Temple's bound as a function of the coupling for a perturbed oscillator on the line

A particle on the line has H = −d²/dx² + V with V = x² + gP and P = x⁴ + 4x (ħ²/2m = 1). E₀ is its lowest energy. Enclose E₀ by explicit functions of a small g ≥ 0.

Bounds are rounded outwards (lower ones down, upper ones up). Percentage gaps come from the rounded numbers as printed.

At g = 0, φ = e^(−x²/2) has energy 1 and the next level is 3. As
  P + 3 = x⁴ + 4x + 3 = (x + 1)²[(x − 1)² + 2] ≥ 0
the next level stays at or above 3 − 3g. Averaging over the normalized φ², x is Gaussian with mean 0 and variance 1/2, so ⟨x⟩ = 0, ⟨x²⟩ = 1/2, ⟨x³⟩ = 0, ⟨x⁴⟩ = 3/4, ⟨x⁵⟩ = 0, ⟨x⁶⟩ = 15/8, ⟨x⁷⟩ = 0, ⟨x⁸⟩ = 105/16, ⟨x⁹⟩ = 0, ⟨x¹⁰⟩ = 945/32, ⟨x¹¹⟩ = 0, ⟨x¹²⟩ = 10395/64, ⟨x¹³⟩ = 0, ⟨x¹⁴⟩ = 135135/128 and ⟨x¹⁶⟩ = 2027025/256. Then
  ⟨P⟩ = ⟨x⁴ + 4x⟩ = 3/4
  ⟨P²⟩ = ⟨x⁸ + 8x⁵ + 16x²⟩ = 105/16 + 8 = 233/16
so for g < 8/15, Temple's inequality puts E₀ between η = 1 + 3g/4 and η − 14g²/(2 − 15g/4).

The state ψ = (1 + gh)φ with h = −x⁴/8 − 3x²/8 − 2x + 9/32 has ⟨h⟩ = 0 and cancels the first order, leaving (H − η)ψ = g²Rφ with R = (P − 3/4)h = −x⁸/8 − 3x⁶/8 − 5x⁵/2 + 3x⁴/8 − 3x³/2 − 247x²/32 + 21x/8 − 27/128. Here
  ⟨h²⟩ = ⟨x⁸/64 + 3x⁶/32 + x⁵/2 + 9x⁴/128 + 3x³/2 + 485x²/128 − 9x/8 + 81/1024⟩ = 105/1024 + 45/256 + 27/512 + 485/256 + 81/1024 = 295/128
  ⟨R⟩ = ⟨−x⁸/8 − 3x⁶/8 − 5x⁵/2 + 3x⁴/8 − 3x³/2 − 247x²/32 + 21x/8 − 27/128⟩ = −105/128 − 45/64 + 9/32 − 247/64 − 27/128 = −85/16
  ⟨hR⟩ = ⟨x¹²/64 + 3x¹⁰/32 + 9x⁹/16 + 15x⁸/256 + 15x⁷/8 + 183x⁶/32 − 39x⁵/32 + 6171x⁴/1024 + 449x³/32 − 3759x²/512 + 297x/256 − 243/4096⟩ = 10395/4096 + 2835/1024 + 1575/4096 + 2745/256 + 18513/4096 − 3759/1024 − 243/4096 = 1101/64
  ⟨R²⟩ = ⟨x¹⁶/64 + 3x¹⁴/32 + 5x¹³/8 + 3x¹²/64 + 9x¹¹/4 + 1011x¹⁰/128 − 45x⁹/32 + 6903x⁸/512 + 71x⁷/2 − 8451x⁶/512 + 3351x⁵/128 + 52783x⁴/1024 − 2553x³/64 + 20781x²/2048 − 567x/512 + 729/16384⟩ = 2027025/16384 + 405405/4096 + 31185/4096 + 955395/4096 + 724815/8192 − 126765/4096 + 158349/4096 + 20781/4096 + 729/16384 = 72303/128
So the squared norm is N = 1 + 295g²/128, and the form of H − η is q = 1101g³/64 − 85g²/16. With Δ = 2 − 15g/4, Temple's inequality reads (Δq − g⁴⟨R²⟩)/(ΔN − q) ≤ E₀ − η ≤ q/N while ΔN > q, that is
  (−85g²/8 + 3477g³/64 − 161121g⁴/256)/(2 − 15g/4 + 635g²/64 − 13233g³/512) ≤ E₀ − η ≤ (1101g³/64 − 85g²/16)/(1 + 295g²/128)
Both sides start with the second-order term −85g²/16.

The earlier formula gives the better lower bound at g = 1/7. At three couplings, the best bounds on E₀ and their gap as a share of the second-order term are
g | lower | upper | numerical (uncertified) | size of that term | gap
1/37 | 1.016583 | 1.016736 | 1.016688 | 0.00388 | 3.9%
1/15 | 1.0256 | 1.0317 | 1.0302 | 0.0236 | 26%
1/7 | 0.912 | 1.052 | 1.029 | 0.108 | 130%